A dilute three-dimensional Bose gas with two repulsive steps

Spinless bosons fill space, with ħ = mass = 1 and a pair potential v(r) that is 16 up to r = 0.2, 1 up to r = 1 and 0 beyond. We bound the ground-state energy per particle, e, in the thermodynamic limit, at the densities n = 0.0002, n = 2×10⁻⁷, n = 10⁻¹¹ and n = 5×10⁻¹⁴.

Bounds on e are rounded outwards (lower ones down, upper ones up), and the gaps between them come from the printed numbers. Each k² is rounded down.

Solve ∇²f = vf outwards, with sinh(κr)/r and cosh(κr)/r, κ = √v: κ = 4 gives f′/f = 1.024 at r = 0.2 and κ = 1 gives f′/f = 0.3376 at r = 1. Matching 1 − a/r gives the scattering length a = 0.3376/1.3376 = 0.2524. Energies marked * are in units of the dilute limit, 2πna. The mean field would give e* ≤ 1.480.

Dyson's lemma. If −∇²f + vf = k²f has f > 0 and f′ ≥ 0 up to R, then integrating along rays in the other particles' Voronoi cells gives H ≥ k²X/2, where X counts the particles with a neighbour within R. The others form a packing, so their share is at most √2/(nR³) (Hales), and e ≥ k²(1 − share)/2.

From above, take such an f with f′(b) just above 0, scaled to 1 from b on. Its product over pairs has e = (n/2)∫g(v − ½∇²ln f) (Jackson–Feenberg). The bracket is nonnegative, and as f ≤ 1 the pair distribution obeys g ≤ f²/(1 − h)², with h = n∫(1 − f²). So e ≤ e₂/(1 − h)², where e₂ = (n/2)∫(f′² + vf²).

Quantity | n = 0.0002 | n = 2×10⁻⁷ | n = 10⁻¹¹ | n = 5×10⁻¹⁴
na³ | 3.22×10⁻⁶ | 3.22×10⁻⁹ | 1.61×10⁻¹³ | 8.04×10⁻¹⁶
R | 24 | 230 | 7000 | 41000
k² | 0.0000558 | 6.23×10⁻⁸ | 2.2×10⁻¹² | 1.09×10⁻¹⁴
packed share | 0.512 | 0.581 | 0.412 | 0.410
e* ≥ | 0.0429 | 0.0411 | 0.0407 | 0.0405
b | 8 | 80 | 2000 | 15000
h | 0.00821 | 0.000816 | 0.0000254 | 7.14×10⁻⁶
e₂* | 1.0391 | 1.0038 | 1.0002 | 1.0000
e* ≤ | 1.0564 | 1.0055 | 1.0003 | 1.0001

Cells (Lieb–Yngvason). In Neumann cells of side ℓ, keep a share η of the kinetic energy, with gap Δ = ηπ²/(2ℓ²), and turn the rest into UX, with U = (1 − η)k²/2. In the constant state |0⟩ of p particles, let q be the chance that a pair is within R, and q₀ ≤ 1 its value without walls. Then ⟨X⟩ ≥ x = p(q/q₀)(1 − (1 − q₀)^(p−1)), and counting pairs gives ⟨X²⟩/⟨X⟩ ≤ w = min(p, p(p − 1)q[2 + (p − 2)(4q₀ + (p − 3)q)]/x). Since X ≥ X|0⟩⟨0|X/⟨X⟩, the cell's energy Eₚ is at least the smaller root of E² − (Δ + Uw)E + ΔUx, and E₁ = 0. If Eₚ ≥ μp − c up to a p at which Eₚ ≥ μp, superadditivity extends that to all p, and e ≥ μ − c/(nℓ³). The tables show a few p, and their x, w and Eₚ* use unrounded inputs.

n = 0.0002: ℓ = 25, R = 8.1, k² = 0.0015 and η = 0.42 give Δ* = 10.5, U* = 1.37 and q = 0.09606. Take μ* = 0.3500.
p | 2 | 3 | 7 | 10
x | 0.1921 | 0.5353 | 2.843 | 5.052
w | 2.000 | 2.767 | 7.000 | 10.00
Eₚ* | 0.2122 | 0.5608 | 2.296 | 3.506
Eₚ* − μ*p | −0.4878 | −0.4892 | −0.154 | 0.006
The worst of all p ≤ 10 is p = 3, so e* ≥ 0.3500 − 0.4892/3.125, which certifies 0.193.

n = 2×10⁻⁷: ℓ = 310, R = 59, k² = 0.00000371 and η = 0.25 give Δ* = 40.5, U* = 4.39 and q = 0.02309. Take μ* = 0.7095.
p | 2 | 5 | 11 | 16
x | 0.04617 | 0.4421 | 2.234 | 4.549
w | 2.000 | 2.595 | 5.346 | 9.522
Eₚ* | 0.1670 | 1.561 | 6.963 | 11.40
Eₚ* − μ*p | −1.252 | −1.9865 | −0.8415 | 0.048
The worst of all p ≤ 16 is p = 5, so e* ≥ 0.7095 − 1.9865/5.9582, which certifies 0.376.

n = 10⁻¹¹: ℓ = 13000, R = 1300, k² = 3.44×10⁻¹⁰ and η = 0.11 give Δ* = 203, U* = 9.65 and q = 0.003733. Take μ* = 1.249.
p | 2 | 10 | 21 | 43 | 64
x | 0.007467 | 0.3304 | 1.507 | 6.195 | 13.25
w | 2.000 | 2.383 | 3.740 | 9.589 | 19.49
Eₚ* | 0.06583 | 2.902 | 13.06 | 49.27 | 84.72
Eₚ* − μ*p | −2.43217 | −9.588 | −13.169 | −4.437 | 4.784
The worst of all p ≤ 64 is p = 21, so e* ≥ 1.249 − 13.169/21.97, which certifies 0.649.

n = 5×10⁻¹⁴: ℓ = 91000, R = 6600, k² = 2.63×10⁻¹² and η = 0.068 give Δ* = 511, U* = 15.5 and q = 0.001471. Take μ* = 1.488.
p | 2 | 18 | 37 | 84 | 131
x | 0.002942 | 0.4444 | 1.905 | 9.611 | 22.63
w | 2.000 | 2.487 | 4.086 | 13.12 | 30.00
Eₚ* | 0.04288 | 6.465 | 27.53 | 130.1 | 245.0
Eₚ* − μ*p | −2.93312 | −20.319 | −27.526 | 5.108 | 50.072
The worst of all p ≤ 131 is p = 37, so e* ≥ 1.488 − 27.526/37.67855, which certifies 0.757.

Result | n = 0.0002 | n = 2×10⁻⁷ | n = 10⁻¹¹ | n = 5×10⁻¹⁴
e* ≥, cells reoptimized for Temple's Ux(Δ − Uw)/(Δ − Ux) | 0.168 | 0.333 | 0.642 | 0.753
best gap/upper bound | 82% | 63% | 35% | 24%